Temple's inequality by Wick ordering in two dimensions

(a) A particle in two dimensions has H = −∇² + V with V = x²y²/2 − x²y/4 + x² + y² (ħ²/2m = 1). E₀ is its lowest energy. Enclose E₀ from the mean and variance of H in a Gaussian.
(b) As in (a), with V = x²y²/2 − x²y/4 + 4x² + y².

Bounds are rounded outwards (lower ones down, upper ones up), and energy variances are rounded up. Gaps and percentages come from the rounded numbers as printed.

(a) The ground state is unchanged by every reversal of coordinates that keeps V; let E₁ be the next such level. With V₀ = 16x²/25 + y²,
  V − V₀ = (1/2)(xy − x/4)² + 263x²/800
V₀'s first such excited state is the one that grows as y times its Gaussian, at 4/5 + 1 + 2 = 19/5, so E₁ ≥ 19/5 = ρ. If E₁ ≥ ρ, then (H − E₀)(H − ρ) ≥ 0, so a state of mean energy η < ρ and variance σ² gives Temple's bounds η − σ²/(ρ − η) ≤ E₀ ≤ η.

If a Gaussian φ² gives x the variance α, the Wick powers :x²: = x² − α, :x³: = x³ − 3αx and :x⁴: = x⁴ − 6αx² + 3α² are orthogonal, with ⟨(:xⁿ:)²⟩ = n!αⁿ. Mixed powers are their products. In them, the constant term of Hφ/φ is η and the rest gives σ².

Take φ = e^(−x²/2 − y²/2), with variances (1/2, 1/2). Then
  Hφ/φ = x²y²/2 − x²y/4 + 2
    = (1/2):x²y²: − (1/4):x²y: + (1/4):x²: + (1/4):y²: − (1/8):y: + 17/8
  σ² = (1/2)²(1/4) + (1/4)²(1/4) + (1/4)²(1/2) + (1/4)²(1/2) + (1/8)²(1/2) ≤ 0.149
with 42% of that from :x²y²:. So η = 17/8 and E₀ ≥ 17/8 − 0.149/(19/5 − 17/8) = 27283/13400 > 2.036.

Take φ = e^(−7x²/12 − 7y²/12), with variances (3/7, 3/7). Then
  Hφ/φ = x²y²/2 − x²y/4 − 13x²/36 − 13y²/36 + 7/3
    = (1/2):x²y²: − (1/4):x²y: − (37/252):x²: − (37/252):y²: − (3/28):y: + 311/147
  σ² = (1/2)²(324/2401) + (1/4)²(54/343) + (37/252)²(18/49) + (37/252)²(18/49) + (3/28)²(3/7) ≤ 0.0644
with 52% of that from :x²y²:. So η = 311/147 and E₀ ≥ 311/147 − 0.0644/(19/5 − 311/147) > 2.077.

So 2.077 ≤ E₀ ≤ 2.116, a gap of 1.9% of the zero-point energy. Numerically (uncertified) E₀ ≈ 2.1046. On the same scale the lower bounds 2.036 and 2.077 miss it by 3.3% and 1.3%, and the upper bounds 2.125 and 2.116 by 0.97% and 0.54%.

(b) With V₀ = 81x²/25 + y²,
  V − V₀ = (1/2)(xy − x/4)² + 583x²/800
V₀'s first such excited state is the one that grows as y times its Gaussian, at 9/5 + 1 + 2 = 24/5, so E₁ ≥ 24/5 = ρ.

Take φ = e^(−x² − y²/2), with variances (1/4, 1/2). Then
  Hφ/φ = x²y²/2 − x²y/4 + 3
    = (1/2):x²y²: − (1/4):x²y: + (1/4):x²: + (1/8):y²: − (1/16):y: + 49/16
  σ² = (1/2)²(1/16) + (1/4)²(1/16) + (1/4)²(1/8) + (1/8)²(1/2) + (1/16)²(1/2) ≤ 0.0372
with 42% of that from :x²y²:. So η = 49/16 and E₀ ≥ 49/16 − 0.0372/(24/5 − 49/16) > 3.0410.

Take φ = e^(−25x²/24 − 13y²/24), with variances (6/25, 6/13). Then
  Hφ/φ = x²y²/2 − x²y/4 − 49x²/144 − 25y²/144 + 19/6
    = (1/2):x²y²: − (1/4):x²y: − (205/1872):x²: − (193/3600):y²: − (3/50):y: + 2387/780
  σ² = (1/2)²(5184/105625) + (1/4)²(432/8125) + (205/1872)²(72/625) + (193/3600)²(72/169) + (3/50)²(6/13) ≤ 0.0199
with 62% of that from :x²y²:. So η = 2387/780 and E₀ ≥ 2387/780 − 0.0199/(24/5 − 2387/780) > 3.0488.

So 3.0488 ≤ E₀ ≤ 3.0603, a gap of 0.38% of the zero-point energy. Numerically (uncertified) E₀ ≈ 3.05776. On the same scale the lower bounds 3.0410 and 3.0488 miss it by 0.55% and 0.29%, and the upper bounds 3.0625 and 3.0603 by 0.16% and 0.083%.